The second gap of the optical superlattice 3 cos 4x + 2 cos 6x

An atom on the infinite line has H = −d²/dx² + V with V = 3 cos 4x + 2 cos 6x, of period π, in recoil units. Bound the gap between bands 2 and 3.

Bounds are rounded outwards (lower ones down, upper ones up). Percentages, and bounds on the gap for this V, come from the printed numbers.

V is even, so by Floquet theory gap n lies between the levels aₙ and bₙ that grow out of cos nx and sin nx. Here they are a₂ and b₂, of period π. Subdividing the period proves V ≥ v = −4.05, against −5 from the amplitudes alone.

a₂ is the second level among 1, cos 2x, cos 4x, …, where
V × 1 = 3 cos 4x + 2 cos 6x
V cos 2x = 1.5 cos 2x + cos 4x + 1.5 cos 6x + cos 8x
V cos 4x = 1.5 + cos 2x + 1.5 cos 8x + cos 10x
Twice the mean of f(H − E)g, for f and g up to cos 4x, is the matrix

  [−2E, 0, 3]
  [0, 5.5 − E, 1]
  [3, 1, 16 − E]

At E = 5.42 its pivots in Gaussian elimination (exact in sign) are −10.8, 0.0800 and −1.09. As two are negative, min–max gives a₂ < 5.42. On the omitted waves H − E ≥ q² + v − E, where q ≥ 6 is the wave number. So the Schur complement is at least the matrix minus Σ uuᵀ/(q² + v − E), with u each wave's column of couplings. For the lower bound take E = 5.32:

omitted | u | denominator
cos 6x | (2, 1.5, 0) | 36 − 4.05 − 5.32 = 26.63
cos 8x | (0, 1, 1.5) | 64 − 4.05 − 5.32 = 54.63
cos 10x | (0, 0, 1) | 100 − 4.05 − 5.32 = 90.63

The entries that change are
(1, 1): −10.64 − 4/26.63 ≈ −10.79021
(1, 2): 0 − 3/26.63 ≈ −0.11265
(2, 2): 0.18 − 2.25/26.63 − 1/54.63 ≈ 0.07720
(2, 3): 1 − 1.5/54.63 ≈ 0.97254
(3, 3): 10.68 − 2.25/54.63 − 1/90.63 ≈ 10.62778

The pivots become −10.8, 0.0784 and 0.159. As only one is negative, a₂ ≥ 5.32.

b₂ is the lowest level among sin 2x, sin 4x, sin 6x, …, where
V sin 2x = −1.5 sin 2x − sin 4x + 1.5 sin 6x + sin 8x
V sin 4x = −sin 2x + 1.5 sin 8x + sin 10x
V sin 6x = 1.5 sin 2x + 1.5 sin 10x + sin 12x
Up to sin 6x the matrix is

  [2.5 − E, −1, 1.5]
  [−1, 16 − E, 0]
  [1.5, 0, 36 − E]

At E = 2.36 its pivots are 0.140, 6.50 and −0.100. As one is negative, b₂ < 2.36. For the lower bound take E = 2.33:

omitted | u | denominator
sin 8x | (1, 1.5, 0) | 64 − 4.05 − 2.33 = 57.62
sin 10x | (0, 1, 1.5) | 100 − 4.05 − 2.33 = 93.62
sin 12x | (0, 0, 1) | 144 − 4.05 − 2.33 = 137.62

The entries that change are
(1, 1): 0.17 − 1/57.62 ≈ 0.15264
(1, 2): −1 − 1.5/57.62 ≈ −1.02603
(2, 2): 13.67 − 2.25/57.62 − 1/93.62 ≈ 13.62027
(2, 3): 0 − 1.5/93.62 ≈ −0.01602
(3, 3): 33.67 − 2.25/93.62 − 1/137.62 ≈ 33.63870

The pivots become 0.153, 6.72 and 3.83. As none is negative, b₂ ≥ 2.33.

So 2.96 ≤ a₂ − b₂ ≤ 3.09. With other numbers of waves in each sector:

waves | b₂ | a₂ | uncertainty/gap | time
2 | [2.329, 2.427] | [5.27, 5.51] | 11% | 3 ms
3 | [2.338, 2.360] | [5.321, 5.413] | 3.8% | 3 ms
4 | [2.339881, 2.339921] | [5.330, 5.346] | 0.54% | 2 ms
5 | [2.339881, 2.339920] | [5.33190, 5.33220] | 0.011% | 2 ms
6 | [2.3398820, 2.3398839] | [5.331919, 5.331956] | 0.0013% | 2 ms
7 | [2.33988210, 2.33988211] | [5.33192031, 5.33192117] | 2.9×10⁻⁵% | 2 ms

The gap therefore lies in [2.99203820, 2.99203907].

Perturbatively, a₂ − b₂ is about twice the amplitude for scattering from wave number −2 to 2. Keeping only forward steps:
−2 → 2: 1.5
Twice that is about 3.00, which is 1.00 times the true value.

Changing one amplitude:

amplitude of cos 6x | a₂ − b₂
−2 | [2.99, 3.00]
0 | [2.99, 3.00]
1 | [2.99, 3.00]
2 | [2.99, 3.00]
4 | [2.98, 2.99]
6 | [2.98, 2.99]